Weighted clusters for the spin-1/2 J–Q model on the triangular lattice with third-neighbour bonds, J = (1, 0.3), Q = 2

Spins 1/2 sit on the infinite triangular lattice with third-neighbour bonds. Its 2D cell has one site (A), and A(1,0) is A shifted by (1,0) cells. Each cell's six bonds form two symmetry classes:
class 1, J₁ = 1: A–A(1,0), A–A(0,1), A–A(1,−1) (first neighbours, making a connected net)
class 2, J₂ = 0.3: A–A(2,0), A–A(0,2), A–A(2,−2) (third neighbours, making separate nets)
H = Σ J Sᵢ·Sⱼ − Q Σ R counts each bond once, with Q = 2 and ħ = 1. Each cell has a term R on the rings A–A(0,1)–A(1,0)–A(1,−1), A–A(0,1)–A(1,1)–A(1,0) and A–A(1,−1)–A(2,−1)–A(1,0). On a ring 1–2–3–4, R = Π₁₂Π₃₄ + Π₁₄Π₂₃, with the singlet projector Πᵢⱼ = 1/4 − Sᵢ·Sⱼ. Bound the ground-state energy per site, e.

Bounds are rounded outwards (lower ones down, upper ones up). Unless stated otherwise, gaps and percentages come from the printed numbers.

Let c₁, c₂ be the means of ⟨S·S⟩ over each class and r that of ⟨R⟩ over the rings. Then e = 3c₁ + 0.9 c₂ − 6r. One bond has S·S = −3/4, 1/4 at total spin 0, 1, with levels −0.75, 0.25 in class 1; −0.225, 0.075 in class 2. R lies between 0 and 3/2. Term by term, e ≥ −3 × 0.75 − 3 × 0.225 − 3 × 3 = −11.9250.

Any state bounds e from above. These repeat a unit along the given cell vectors, perhaps with commuting or disjoint gates on top, so that interval arithmetic can evaluate them on the infinite lattice.
optimized unit | repeated by | e ≤
three unentangled spins | (1,1) (1,−2) | −2.175 + 10⁻⁶
one 16-site cluster | (3,2) (2,−4) | −3.2379
one 16-site cluster joined by three 4-site gates | (3,2) (2,−4) | −3.2761

For Anderson's cluster bound, spread one cell's total couplings, 3 for c₁, 0.9 for c₂ and −6 for r, over the matching terms in a cluster, to make an operator W. Averaged over its symmetry copies, ⟨W⟩ = e in the ground state, so e ≥ λ for its lowest eigenvalue λ. The weights can be tuned, and other terms added with weights that cancel over equivalent places, since neither changes that average. These are six of 50 clusters tried with tuned weights, each the best trade-off of bound and simplicity in its size range, except V, picked as a weaker contrast:
I, A with six of its twelve neighbours: A, A(1,0), A(−1,0), A(0,1), A(0,−1), A(1,−1), A(−1,1)
II, a triangle with six of its 22 neighbours: A, A(1,0), A(−1,0), A(1,−2), A(−1,2), A(0,1), A(0,−1), A(1,−1), A(−1,1)
III, a triangle with eight of its 22 neighbours: A, A(1,0), A(−1,0), A(0,1), A(0,−1), A(1,−1), A(−1,1), A(1,1), A(−1,−1), A(2,−1), A(−2,1)
IV, a triangle with ten of its 22 neighbours: A, A(1,0), A(−1,0), A(2,0), A(−2,0), A(0,1), A(0,−1), A(1,−1), A(−1,1), A(1,1), A(−1,−1), A(2,−1), A(−2,1)
V, A with six of its twelve neighbours and six further sites: A, A(1,0), A(−1,0), A(0,1), A(0,−1), A(1,−1), A(−1,1), A(1,1), A(−1,−1), A(2,−1), A(−2,1), A(1,−2), A(−1,2)
VI, a class-1 bond with twelve of its 18 neighbours and two further sites: A, A(1,0), A(0,1), A(1,−1), A(−1,0), A(2,0), A(0,−1), A(1,1), A(−1,1), A(2,−1), A(−1,3), A(2,−3), A(0,2), A(1,−2), A(−1,2), A(2,−2)

The table has certified lower bounds on e, with the number of free weights in brackets. The gap is from a row's best bound to the best trial state's energy, relative to 2.5261, that state's depth below the infinite-temperature energy −0.75.
cluster | sites | bonds by class | equal weights | tuned weights | added pair terms | added four-site terms | gap | seconds
I | 7 | 12+3 | −5.4031 | −4.2646 (1) | none free | none free | 39% | <0.1
II | 9 | 16+7 | −5.0185 | −4.1108 (8) | −4.0866 (10) | −3.9560 (49) | 27% | 0.4
III | 11 | 20+11 | −4.4315 | −4.0427 (10) | −3.9883 (14) | −3.8887 (142) | 24% | 12
IV | 13 | 26+13 | −4.6540 | −3.9441 (15) | −3.9052 (22) | not run | 25% | 3
V | 13 | 24+15 | −3.9885 | −3.9683 (4) | −3.9221 (6) | −3.8572 (52) | 23% | 7
VI | 16 | 33+20 | −4.3839 | −3.8885 (20) | −3.8398 (35) | not run | 22% | 40
On VI, tuned weights close 45% of the gap from −4.3839 and added pair terms 4.4%.

Number the sites of IV from 1 to 13. Each row's terms share its weight evenly.
for | terms | equal weight | mean in a ground state of that W | tuned weight
c₁ | 1–2, 1–3 | 3/13 | −0.201 | 2.42
c₁ | 1–6, 1–7, 1–8, 1–9 | 6/13 | −0.162 | 1.44
c₁ | 2–4, 3–5 | 3/13 | −0.186 | 1.04
c₁ | 2–6, 2–8, 3–7, 3–9 | 6/13 | −0.247 | 0.17
c₁ | 2–10, 2–12, 3–11, 3–13 | 6/13 | −0.069 | 1.15
c₁ | 4–10, 4–12, 5–11, 5–13 | 6/13 | −0.391 | −1.16
c₁ | 6–9, 7–8 | 3/13 | −0.260 | −0.86
c₁ | 6–10, 7–11, 8–12, 9–13 | 6/13 | −0.329 | −1.2
c₂ | 1–4, 1–5 | 9/65 | 0.019 | 0.27
c₂ | 2–3 | 9/130 | 0.019 | 0.45
c₂ | 6–7, 8–9 | 9/65 | −0.012 | 0.19
c₂ | 6–12, 7–13, 8–10, 9–11 | 18/65 | −0.004 | 0.38
c₂ | 6–13, 7–12, 8–11, 9–10 | 18/65 | 0.040 | −0.39
r | 1–6–2–8, 3–9–1–7 | −0.75 | 0.618 | −1.26
r | 3–7–8–1, 3–9–6–1, 7–1–2–8, 9–1–2–6 | −1.5 | 0.613 | −1.81
r | 1–6–10–2, 1–8–12–2, 11–3–1–7, 13–3–1–9 | −1.5 | 0.564 | −1.13
r | 5–11–7–3, 5–13–9–3, 6–2–4–10, 8–2–4–12 | −1.5 | 0.847 | −0.97
r | 2–10–4–12, 5–13–3–11 | −0.75 | 0.618 | −0.83
Equal weights let r be 0.564 on 1–6–10–2 but 0.847 on the equivalent 5–11–7–3. Tuning gives these two terms the weights −0.28 and −0.24, and both means become 0.561 in a mixture of the tuned W's lowest states. For total Sᶻ = 3/2, 5/2, 7/2, 9/2, 11/2, W's lowest levels are −3.9449, −3.9449, −3.9449, −2.8675, −1.6521, and no other sector goes below the least of them. With these rounded weights, interval Cholesky factorization proves W ≥ −3.9450, so e ≥ −3.9450. The table's −3.9441 comes from a separate certificate, with the weights tuned to seven decimals.

That optimum still tells apart operators that the lattice makes equivalent. Added terms equalize the sets (a), (b) and (c) in turn.
set | added terms | mean just before its turn | weight
(a) | S·S on 1–10, 1–11, 1–12, 1–13 | 0.091 | −0.65
(a) | S·S on 2–7, 2–9, 3–6, 3–8 | 0.110 | −0.41
(a) | S·S on 4–6, 4–8, 5–7, 5–9 | 0.138 | 0.54
(a) | S·S on 6–8, 7–9 | 0.126 | 0.24
(a) | S·S on 10–12, 11–13 | 0.161 | 0.28
(b) | S·S on 2–11, 2–13, 3–10, 3–12 | −0.079 | 0.22
(b) | S·S on 4–7, 4–9, 5–6, 5–8 | −0.122 | −0.28
(b) | S·S on 6–11, 7–10, 8–13, 9–12 | −0.037 | 0.06
(c) | S·S on 2–5, 3–4 | 0.019 | −0.13
(c) | S·S on 10–13, 11–12 | 0.096 | 0.13
The 18 earlier weights are now 1.27, 0.57, 1.48, 0.42, 1.65, −0.08, −1.11, −1.2, 0.09, 0.22, 0.34, 0.69, −0.44, −1.23, −2.01, −1.9, −0.48, −0.38. With this rounding, W ≥ −3.9068, so e ≥ −3.9068, a gain of 0.0382. With unrounded weights, the three steps bring 67%, 21% and 12% of the gain. The table's −3.9052 comes from a separate certificate, with the weights tuned to seven decimals.

The best lower bound is the table's entry for VI with added pair terms, whose certificate isn't printed. So −3.8398 ≤ e ≤ −3.2761, which is 1.1011 to 1.6648 below the unentangled state's −2.175. Diagonalizing 18 sites with periods (5,−3) (1,3) gives an uncertified −3.6287.
uncertified mean | optimum of cluster VI | best trial state | difference × coefficient in e
c₁ | −0.1915 | −0.1684 | 0.0693
c₂ | 0.0198 | 0.0030 | −0.0151
r | 0.5472 | 0.4623 | 0.5094
The last column adds up to 0.5636, which differs from cluster VI's gap of 0.5637 owing to rounding.

Retuning cluster IV, without added terms, at other values of Q gives these bounds, beside its uncertified means:
Q | e ≥ | c₁ | c₂ | r
0.5 | −1.4757 | −0.20 | −0.10 | 0.52
1 | −2.2798 | −0.20 | −0.04 | 0.55
1.5 | −3.1065 | −0.20 | −0.01 | 0.56
2.5 | −4.7881 | −0.20 | 0.03 | 0.56
3 | −5.6351 | −0.19 | 0.04 | 0.57
4 | −7.3346 | −0.19 | 0.06 | 0.57
Used as a trial state at another Q, the original ground state has energy e + (−3r)(Q − 2), which can't be below that row's bound. Since e ≤ −3.2761, Q = 4 gives r ≤ (−7.3346 + 3.2761)/(−6) ≤ 0.677 and Q = 0.5 gives r ≥ (−1.4757 + 3.2761)/4.5 ≥ 0.400.